Anticommutation bounds for Ising bonds with mixed axes in a field on a sawtooth chain of 6 triangles

With Pauli matrices X, Y, Z on 13 sites, H is the sum of
−2XᵢXⱼ on i–j = 1–2, 1–3, 2–3, 4–5, 9–10, 11–12, 11–13, 12–13
−ZᵢZⱼ on i–j = 3–5, 5–6, 8–9, 9–11
−YᵢYⱼ on i–j = 3–4, 5–7, 6–7, 7–8, 7–9, 10–11
−Zᵢ on every site
Bound its lowest eigenvalue E₀.

Bounds, including those on the stars' eigenvalues, are rounded outwards (lower ones down, upper ones up). Percentages come from the printed bounds.

The 31 terms alone give E₀ ≥ −8×2 − 23×1 = −39. If strings P anticommute in pairs, (Σ cP)² = Σ c². Split H into such groups, and add up their minima:
  −2X₁X₂ − Z₁ ≥ −√5
  −2X₁X₃ − Y₃Y₄ − Z₃ ≥ −√6
  −2X₂X₃ − Z₂ ≥ −√5
  −2X₄X₅ − Z₃Z₅ − Y₅Y₇ ≥ −√6
  −2X₉X₁₀ − Z₈Z₉ − Y₇Y₉ ≥ −√6
  −2X₁₁X₁₂ − Z₉Z₁₁ − Y₁₀Y₁₁ ≥ −√6
  −2X₁₁X₁₃ − Z₁₃ ≥ −√5
  −2X₁₂X₁₃ − Z₁₂ ≥ −√5
  −Y₆Y₇ − Z₆ ≥ −√2
  −Y₇Y₈ − Z₈ ≥ −√2
  the 7 terms left, one by one, ≥ −7
So E₀ ≥ −4×√5 − 4×√6 − 7×1 − 2×√2 ≥ −28.571.

Halving some terms between two groups does better:
  −X₁X₂ − Z₁ ≥ −√2
  −X₁X₂ − Z₂ ≥ −√2
  −2X₁X₃ − Z₃Z₅ − 0.5Y₃Y₄ ≥ −√5.25
  −2X₂X₃ − 0.5Y₃Y₄ − Z₃ ≥ −√5.25
  −X₄X₅ − Z₅Z₆ − 0.5Y₅Y₇ ≥ −1.5
  −X₄X₅ − 0.5Y₅Y₇ − Z₅ ≥ −1.5
  −X₉X₁₀ − Y₇Y₉ − Z₉ ≥ −√3
  −X₉X₁₀ − Z₁₀ ≥ −√2
  −2X₁₁X₁₂ − Z₉Z₁₁ − 0.5Y₁₀Y₁₁ ≥ −√5.25
  −2X₁₁X₁₃ − 0.5Y₁₀Y₁₁ − Z₁₁ ≥ −√5.25
  −X₁₂X₁₃ − Z₁₂ ≥ −√2
  −X₁₂X₁₃ − Z₁₃ ≥ −√2
  −Z₈Z₉ − 0.5Y₇Y₈ ≥ −√1.25
  −0.5Y₆Y₇ − Z₆ ≥ −√1.25
  −0.5Y₆Y₇ − Z₇ ≥ −√1.25
  −0.5Y₇Y₈ − Z₈ ≥ −√1.25
  −Z₄ ≥ −1
So E₀ ≥ −5×√2 − 4×√5.25 − 2×1.5 − √3 − 4×√1.25 − 1 ≥ −26.441.

Or split H into stars, each with the field on a site and half of each of its bonds. Their lowest eigenvalues are at least −2.237 for {1,2,7,12,13}, −2.55 for {3,11}, −1.5 for {4,10}, −2.292 for {5,9} and −1.582 for {6,8}, so E₀ ≥ −27.033.

From above, take a stabilizer state with Z₄ = Z₅ = Z₆ = Z₇ = Z₈ = Z₉ = Z₁₀ = X₁X₂ = X₁X₃ = X₁₁X₁₂ = X₁₁X₁₃ = +1. Then X₂X₃ = X₁X₂·X₁X₃ = +1, X₁₂X₁₃ = X₁₁X₁₂·X₁₁X₁₃ = +1, Z₅Z₆ = Z₅·Z₆ = +1 and Z₈Z₉ = Z₈·Z₉ = +1. The other 16 terms average 0, as each anticommutes with one of these (X₄X₅ with Z₄, X₉X₁₀ with Z₉, Z₃Z₅ with X₁X₃, Z₉Z₁₁ with X₁₁X₁₂, Y₃Y₄ with Z₄, Y₅Y₇ with Z₅, Y₆Y₇ with Z₆, Y₇Y₈ with Z₇, …). So E₀ ≤ −6×2 − 9×1 = −21.

A Lanczos vector on 8192 states certifies E₀ ≤ −24.67659. Relative to that upper bound, the groups are 7.2% off, the stars 9.5% and the stabilizer state 15%. A moment bound minimizes ⟨H⟩ requiring only ⟨O†O⟩ ≥ 0, for O in the span of 1 and:
  the 39 single Paulis (99 moments after symmetry): E₀ ≥ −27.557, 12% off
  the 31 terms, knowing only which anticommute (Lovász): E₀ ≥ −25.842, 4.7% off
  the terms, with their true products (168 moments): E₀ ≥ −25.147, 1.9% off
  + all strings on a site or bond (1397 moments, 2 s): E₀ ≥ −24.6792, 0.011% off
  + products of touching terms (1711 moments, 3 s): E₀ ≥ −24.6779, 0.0053% off

Uncertified means of each type of term:
term | Lovász | last relaxation | a ground state
XX | 0.748 | 0.753 | 0.753
ZZ | 0.647 | 0.606 | 0.605
YY | 0.379 | 0.270 | 0.270
Z | 0.693 | 0.660 | 0.660